Choosing moments to bound the energy of a C₁₄H₁₂ hydrocarbon with two hexagons in the Hubbard model

The molecule is C₁₄H₁₂, with the SMILES C=C1C=CC2=C(C=CC(=C)C2=C)C1=C. Its 14 carbons, numbered in that order, have one π orbital each, and the 15 bonds are 1–2–…–10, 11–12, 13–14, 2–13, 5–11, 6–13 and 9–11. The Hamiltonian is H = −t Σ hᵢⱼ + U Σ nᵢ↑nᵢ↓, where hᵢⱼ = Σσ (c†ᵢσ cⱼσ + h.c.) hops along a bond. Here t = 1 and U = 8, so energies are in units of t.

E₀ is the lowest energy of this finite lattice model with 14 π electrons. Which of 10 families of constraints raise a lower bound on it most?

Bounds are rounded outwards (lower ones down, upper ones up), and in the table of candidates, shares between 1.5% and 2% are rounded down. Unless stated otherwise, gaps and percentages come from the printed numbers.

The Hückel levels are ±2.442, ±1.961, ±1.465, ±1.312, ±1, ±0.532 and ±0.204, so 14 free electrons close a shell below a gap of 0.408, at a total of −17.83. With the interaction, the best determinant found, which breaks spin symmetry with |n↑ − n↓| up to 0.97, gives E₀ ≤ −3.666, and a matrix-product state of bond dimension 200 gives E₀ ≤ −4.744. Their difference, 1.078, serves as the correlation energy.

A ground state makes the matrix ⟨A†B⟩ positive semidefinite for A, B in any list of operators, and has ⟨A†(Σnᵢ − 14)⟩ = 0, so the least ⟨H⟩ under these conditions is a lower bound. The first list has 1, cᵢσ, nᵢ, nᵢ↑nᵢ↓, cᵢ↑cᵢ↓, the spins Sᵢ and their adjoints. Averaging over spin rotations, particle–hole conjugation and the twofold symmetry of H leaves 231 unknown moments, and the bound is −17.832, which up to rounding is no better than dropping the interaction. No state has the optimal moments found. They make atom 2 empty, single and double with probabilities p₀ = 0.000, p₁ = 1.000 and p₂ = 0.000, for which Cauchy–Schwarz limits √(⟨h₁₂⟩² + ⟨h₂₃⟩² + ⟨h₂,₁₃⟩²) to √(8p₁)(√p₀ + √p₂) = 0.00, yet they have √(1.558² + 0.942² + 0.773²) = 1.98.

At atom 2 the equations of motion are
  [c₂↑, H] = −c₁↑ − c₃↑ − c₁₃↑ + 8n₂↓c₂↑,
  [n₂↓c₂↑, H] = 8n₂↓c₂↑ − (n₂↓c₁↑ − S⁻₂c₁↓ + c†₁↓c₂↑c₂↓) − (n₂↓c₃↑ − S⁻₂c₃↓ + c†₃↓c₂↑c₂↓) − (n₂↓c₁₃↑ − S⁻₂c₁₃↓ + c†₁₃↓c₂↑c₂↓).
They suggest some of these 10 candidates, each taken together with adjoints, spin-rotated images and i ↔ j:
- Hubbard operators: nᵢ↓cᵢ↑ on the 14 atoms
- hops: Σσ c†ᵢσ cⱼσ on the 15 bonds
- spin-flip hops: c†ᵢ↑cⱼ↓ on the 15 bonds
- spin-dressed electrons: Sᶻᵢcⱼ↑ + S⁻ᵢcⱼ↓ on the 15 bonds
- charge-dressed electrons: nᵢcⱼ↑ on the 15 bonds
- spin-3/2 operators: S⁺ᵢcⱼ↓ on the 15 bonds
- distant spin dressings: Sᶻᵢcₖ↑ + S⁻ᵢcₖ↓ on the 22 pairs i, k two bonds apart
- two-site density matrices: ρ ⪰ 0 on the 15 bonds
- three-site density matrices: ρ ⪰ 0 on the 22 connected triples
- stationarity conditions: ⟨[H, A†B]⟩ = 0, true of any eigenstate, for A and B of the form cᵢ↑ or nᵢ↓cᵢ↑

Each round tries every candidate left. The table gives the share of the remaining gap that it closes, and the best is kept. A row ends when its family is kept. Nothing tried in round 6 reaches 2%, so we stop there. Figures for sets whose bounds aren't printed use unrounded values.

candidate | round 1 | round 2 | round 3 | round 4 | round 5 | round 6
Hubbard operators | 88%
hops | 63% | 0% | 0% | 0% | 0.1% | <0.1%
spin-flip hops | 1% | 0% | 14% | 1% | 0.5% | 1%
spin-dressed electrons | 0% | 54%
charge-dressed electrons | 79% | 19% | 2% | 4%
spin-3/2 operators | 0% | 0% | 39% | 0% | 0% | 0%
distant spin dressings | 0% | 20% | 55%
two-site density matrices | 45% | 0% | 0.1% | 1% | 1.5% | 0%
three-site density matrices | 84% | 19% | 45% | 2% | 7%
stationarity conditions | 0% | 0% | 0.3% | 0.5% | 0.3% | 1%

round | added | moments | largest block | seconds for the kept set | E₀ ≥ | gap/correlation energy
1 | Hubbard operators | 301 | 14 | 0.1 | −6.289 | 143%
2 | spin-dressed electrons | 582 | 29 | 0.4 | −5.452 | 66%
3 | distant spin dressings | 1358 | 51 | 2.8 | −5.064 | 30%
4 | charge-dressed electrons | 2031 | 66 | 6.6 | −5.052 | 29%
5 | three-site density matrices | 2273 | 66 | 10 | −5.030 | 27%

The spin-dressed electrons work together with the Hubbard operators: they raise the bound by under 0.001 in round 1, but by 0.837 in round 2. Once the Hubbard operators are in, the gain from three-site density matrices falls from 10.950 to 0.295. Leaving one family out of the final set multiplies its gap by 3.7 (Hubbard operators), 2.8 (spin-dressed electrons), 1.25 (distant spin dressings), 1.09 (charge-dressed electrons) and 1.08 (three-site density matrices).

Here are some uncertified moments of the optima found, beside the symmetry-averaged trial state's. Spin correlations are left out where the energy needn't fix them yet.

moment | round 1 | round 2 | round 5 | trial state
⟨n₁↑n₁↓⟩ | 0.021 | 0.021 | 0.022 | 0.023
⟨n₂↑n₂↓⟩ | 0.056 | 0.052 | 0.051 | 0.048
⟨n₃↑n₃↓⟩ | 0.040 | 0.040 | 0.040 | 0.037
⟨n₄↑n₄↓⟩ | 0.041 | 0.040 | 0.041 | 0.038
⟨n₅↑n₅↓⟩ | 0.054 | 0.052 | 0.052 | 0.048
⟨h₁₂⟩ | 0.774 | 0.707 | 0.704 | 0.751
⟨h₂₃⟩ | 0.715 | 0.649 | 0.582 | 0.490
⟨h₂,₁₃⟩ | 0.664 | 0.555 | 0.493 | 0.448
⟨h₃₄⟩ | 0.778 | 0.738 | 0.750 | 0.741
⟨h₄₅⟩ | 0.724 | 0.662 | 0.612 | 0.523
⟨S₁·S₂⟩ | – | −0.501 | −0.483 | −0.537
⟨S₂·S₃⟩ | – | −0.433 | −0.313 | −0.253
⟨S₂·S₁₃⟩ | – | −0.338 | −0.208 | −0.206
⟨S₃·S₄⟩ | – | −0.524 | −0.494 | −0.519

The mean occupations per one-electron orbital, each rounded on its own, are:

level | round 1 | round 2 | round 5 | trial state
−2.442 | 1.774 | 1.684 | 1.637 | 1.625
−1.961 | 1.700 | 1.620 | 1.581 | 1.557
−1.465 | 1.591 | 1.549 | 1.532 | 1.482
−1.312 | 1.548 | 1.511 | 1.498 | 1.448
−1.000 | 1.447 | 1.436 | 1.440 | 1.410
−0.532 | 1.257 | 1.273 | 1.291 | 1.282
−0.204 | 1.101 | 1.126 | 1.140 | 1.153
0.204 | 0.898 | 0.874 | 0.860 | 0.847
0.532 | 0.743 | 0.727 | 0.709 | 0.718
1.000 | 0.553 | 0.564 | 0.560 | 0.590
1.312 | 0.452 | 0.489 | 0.502 | 0.552
1.465 | 0.409 | 0.451 | 0.468 | 0.518
1.961 | 0.300 | 0.380 | 0.419 | 0.443
2.442 | 0.226 | 0.316 | 0.363 | 0.375

With the multipliers checked in interval arithmetic, the families kept give −5.030 ≤ E₀ ≤ −4.744. For other values of U, here is the bracket with the first list and Hubbard operators, and the share of it that one more family closes.

U | 1 | 2 | 4 | 16
E₀ ≤ | −14.630 | −12.013 | −8.298 | −2.469
E₀ ≥ | −14.890 | −12.713 | −9.662 | −3.549
hops | 0% | 0% | 0% | 0%
spin-flip hops | 0% | 0% | 0% | 0%
spin-dressed electrons | 51% | 54% | 53% | 57%
charge-dressed electrons | 18% | 17% | 18% | 17%
spin-3/2 operators | 0% | 0% | 0% | 0%
distant spin dressings | 42% | 36% | 28% | 11%
two-site density matrices | 0% | 0% | 0% | 0%
three-site density matrices | 4% | 6% | 12% | 26%
stationarity conditions | 0% | 0% | 0% | 0%